A strict-correlation bound on the ground state of four electrons hopping on 9 sites of a kagome lattice

A finite lattice model has four spin-polarized electrons, at most one per site. Along two unit vectors at 60°, the sites are A (4,0), B (2,1), C (3,1), D (0,2), E (2,2), F (0,3), G (1,3), H (2,3), J (2,4):

        A
     B C
  D   E
   F G H
        J

The Coulomb pair energy 120/r is rounded to w = 120, 69, 60, 45, 40, 35, 33 at squared distances r² = 1, 3, 4, 7, 9, 12, 13. A uniform field, adding 6 per unit of the first coordinate, gives the rounded site energies v = A 24, B 12, C 18, D 0, E 12, F 0, G 6, H 12, J 12. With n_i counting the particles on site i, the Hamiltonian is Ĥ = T + Σ v_i n_i + W, where W is the total repulsion and T hops with amplitude −t = −50 along the bonds AC, BC, BE, CE, DF, EG, EH, FG, GH, HJ. E₀ is its lowest eigenvalue.

Bounds are rounded outwards (lower ones down, upper ones up). Gaps come from the printed numbers.

The pair energies are
   B   C  D   E   F   G   H   J
A 69 120 35  60  33  40  45  35
B    120 69 120  60  69  60  40
C        45 120  45  60  69  45
D            60 120  69  45  35
E                69 120 120  60
F                   120  60  45
G                       120  69
H                           120

Upper bounds. Without hopping, the best configuration (list of occupied sites) is ADGJ, with repulsion 35 + 40 + 35 + 69 + 35 + 69 = 283 and site energy 42, so E₀ ≤ 325. A trial vector from diagonalizing 126 states gives E₀ ≤ 113.00, with ⟨n⟩ = A 0.76, B 0.28, C 0.30, D 0.55, E 0.37, F 0.43, G 0.25, H 0.29, J 0.78 (rounding makes them total 4.01). Gaps are relative to the 212.00 that hopping gains.

Lower bounds. For any potential u, Ĥ = (T + Σ (v_i + u_i) n_i) + (W − Σ u_i n_i). The first part describes free fermions, and is at least the sum of its lowest filled levels, which are rounded down here. The second is classical, and is at least its minimum over the 126 configurations.
1. Take u = 0. The filled levels sum to −126.24 − 69.81 − 45.49 − 1.54 = −243.08. The classical minimum is 282, at ABFJ. So E₀ ≥ 38.92 (gap 35%).
2. Take u = −v, which leaves bare hopping. The filled levels sum to −137.59 − 79.31 − 52.19 − 15.92 = −285.01. The classical minimum is 283 + 42 = 325, at ADGJ. So E₀ ≥ 39.99 (gap 34%).
3. Take the mean field of the trial occupations, Σ_{j≠i} w_ij ⟨n_j⟩, rounded and shifted: u = (0, 101, 122, 30, 128, 68, 129, 129, 3). The filled levels sum to −23.89 − 7.01 − 1.05 + 34.22 = 2.27. The classical minimum is 414 − 420 = −6, at BCFH. So E₀ ≥ −3.73 (gap 55%).
4. Maximize over u, which is Kohn–Sham theory with the strictly correlated functional, and round: u = (0, 40, 58, 9, 70, 26, 50, 72, 17). The filled levels sum to −72.02 − 39.60 − 12.68 + 18.91 = −105.39. The classical minimum is 327 − 138 = 189, at ABFH (tied with ADEJ, AEFJ and CDGJ). So E₀ ≥ 83.61 (gap 14%).

Before u is rounded, mixtures of the free ground states and of the classical minima share one density, A 0.66, B 0.32, C 0.34, D 0.55, E 0.34, F 0.45, G 0.34, H 0.32, J 0.68 (uncertified). The determinant of the filled levels is itself a trial state, with energy at most 120.6. The gap of 29.39 has two sources: the trial vector lies 5.06 above step 4's sum of levels and 24.33 above its classical minimum. Eight of the vector's likeliest configurations are
configuration | repulsion W | Σu | W − Σu above its minimum | probability
ADEJ | 35 + 60 + 35 + 60 + 35 + 60 = 285 | 96 | 0 | 0.114
AEFJ | 60 + 33 + 35 + 69 + 60 + 45 = 302 | 113 | 0 | 0.098
ABFJ | 69 + 33 + 35 + 60 + 40 + 45 = 282 | 83 | 10 | 0.067
ADGJ | 35 + 40 + 35 + 69 + 35 + 69 = 283 | 76 | 18 | 0.063
ABDJ | 69 + 35 + 35 + 69 + 40 + 35 = 283 | 66 | 28 | 0.056
CDGJ | 45 + 60 + 45 + 69 + 35 + 69 = 323 | 134 | 0 | 0.042
ABFH | 69 + 33 + 45 + 60 + 60 + 60 = 327 | 138 | 0 | 0.033
CDEJ | 45 + 120 + 45 + 60 + 35 + 60 = 365 | 154 | 22 | 0.031

Changing the hopping, with u optimized anew and each gap relative to that hopping's gain:
t | E₀ ≥, with u = 0 | E₀ ≥, best u | E₀ ≤ | gap
2 | 295.7 | 322.61 | 323.84 | 106%
8 | 270.2 | 302.09 | 308.79 | 41%
20 | 206.3 | 245.23 | 261.14 | 25%
50 | 38.9 | 83.61 | 113.00 | 14%
80 | −131.1 | −81.00 | −48.80 | 8.6%
200 | −814.1 | −753.95 | −721.60 | 3.1%